An electron in a hard sphere with an electric field

In atomic units and without spin, H = ½p² + 20z in the continuum ball r < 1, with ψ = 0 at its wall. Enclose E, the lowest level with L_z = 0. Levels are counted within that sector.

Bounds are rounded outwards (lower ones and floors down, upper ones up). Gaps come from the printed numbers.

Split off U = 20z, which is at least −20 in the ball. The rest separates, and local energies bound its first levels:
level | orbital | at least | with U = −20
1 | 1s | 4.93 | −15.07
2 | 2p | 10.09 | −9.91
3 | 3d | 16.60 | −3.40
4 | 2s | 19.73 | −0.27
5 | 4f | 24.41 | 4.41
6 | 3p | 29.83 | 9.83
7 | 5g | 33.47 | 13.47

Try f = (1 − r)Y(0, 0), where Y(ℓ, m) are normalized spherical harmonics with Condon–Shortley signs.
  zY(0, 0) = r[(√3/3)Y(1, 0)], and ⟨r⟩ = 1/2.
With ⟨½p²⟩ = 5, E ≤ 5, and the variance is 43.09. Temple's bound E ≥ ⟨H⟩ − variance/(ρ − ⟨H⟩) needs a floor ρ under level 2 but above ⟨H⟩, and −9.91 is too low.

To raise it, replace U by sU − 20(1 − s), so that every level rises with s. A floor ρ for one level then stays valid at larger s. There, each negative root of (H − ρ)v = μ(H − ρ)²v in a basis gives a floor ρ + 1/μ for one of the levels below (Lehmann). With 105 polynomials, and each s chosen beforehand from their Ritz values:
s | floor used | new floors, from level 1 | seconds, given the matrices
0.15 | 13.47 for level 7 | −12.23, −6.91, −0.40, 2.70, 7.41, 12.83 | 0.006
0.4 | 12.83 for level 6 | −8.15, −2.00, 4.55, 7.48, 12.41 | 0.006
0.65 | 12.41 for level 5 | −4.66, 2.67, 9.36, 12.12 | 0.005
0.75 | 12.12 for level 4 | −3.39, 4.45, 11.22 | 0.004
1 | 11.22 for level 3 | −0.43, 8.65 | 0.005
With ρ = 8.65 as the floor for level 2, the single function f gives about 5.000 − 43.09/3.65, so E ≥ −7. Two orthogonal functions, each normalized, do better:
function | row of H | row of H² | coefficient
(1 − r)Y(0, 0) | 5.00, 6.17 | 68.10, 97.21 | 5
r(1 − r)Y(1, 0) | 6.17, 10.50 | 97.21, 240.00 | −2
That mixture has ⟨H⟩ ≈ 43.6/29 ≈ 1.503, ⟨H²⟩ ≈ 718.3/29 ≈ 24.769 and variance 22.51, so −1.7 ≤ E ≤ 1.6.

Lehmann's lower bound is Temple's for the best mixture. Here it and Ritz's upper bound use polynomials in r, x, y and z that vanish at the wall, and Δ ≈ 9.09 is the distance to level 2.
degree | functions | Lehmann from 8.65 | Ritz | gap/Δ | seconds, given the matrices
1 | 1 | −7 | 6 | 1.4 | 0.004
2 | 3 | −1.6 | 0.8 | 0.26 | 0.003
3 | 6 | −0.64 | −0.16 | 0.053 | 0.003
4 | 10 | −0.443 | −0.388 | 0.0061 | 0.004
5 | 15 | −0.4297 | −0.4243 | 5.9e-4 | 0.003
7 | 28 | −0.42716 | −0.42699 | 1.9e-5 | 0.005
9 | 45 | −0.42701137 | −0.42701052 | 9.4e-8 | 0.005
The first floor, −9.91, is below E itself.

The best function has ⟨z⟩ ≈ −0.435 (f has 0), and its largest weights are 0.5280 on Y(0, 0), 0.3910 on Y(1, 0), 0.0742 on Y(2, 0), 0.0064 on Y(3, 0) and 3.1e-4 on Y(4, 0) (uncertified).

Scaling the applied field:
factor | steps in s | level 2's floor before | after | lower | upper
0.1 | 1 | 8.09 | 10.09 | 4.8625 | 4.8626
0.3 | 1 | 4.09 | 10.05 | 4.3103 | 4.3104
0.7 | 3 | −3.91 | 8.94 | 1.9859 | 1.9860
1 | 5 | −9.91 | 8.65 | −0.4271 | −0.4270
1.3 | 6 | −15.91 | 7.30 | −3.1961 | −3.1960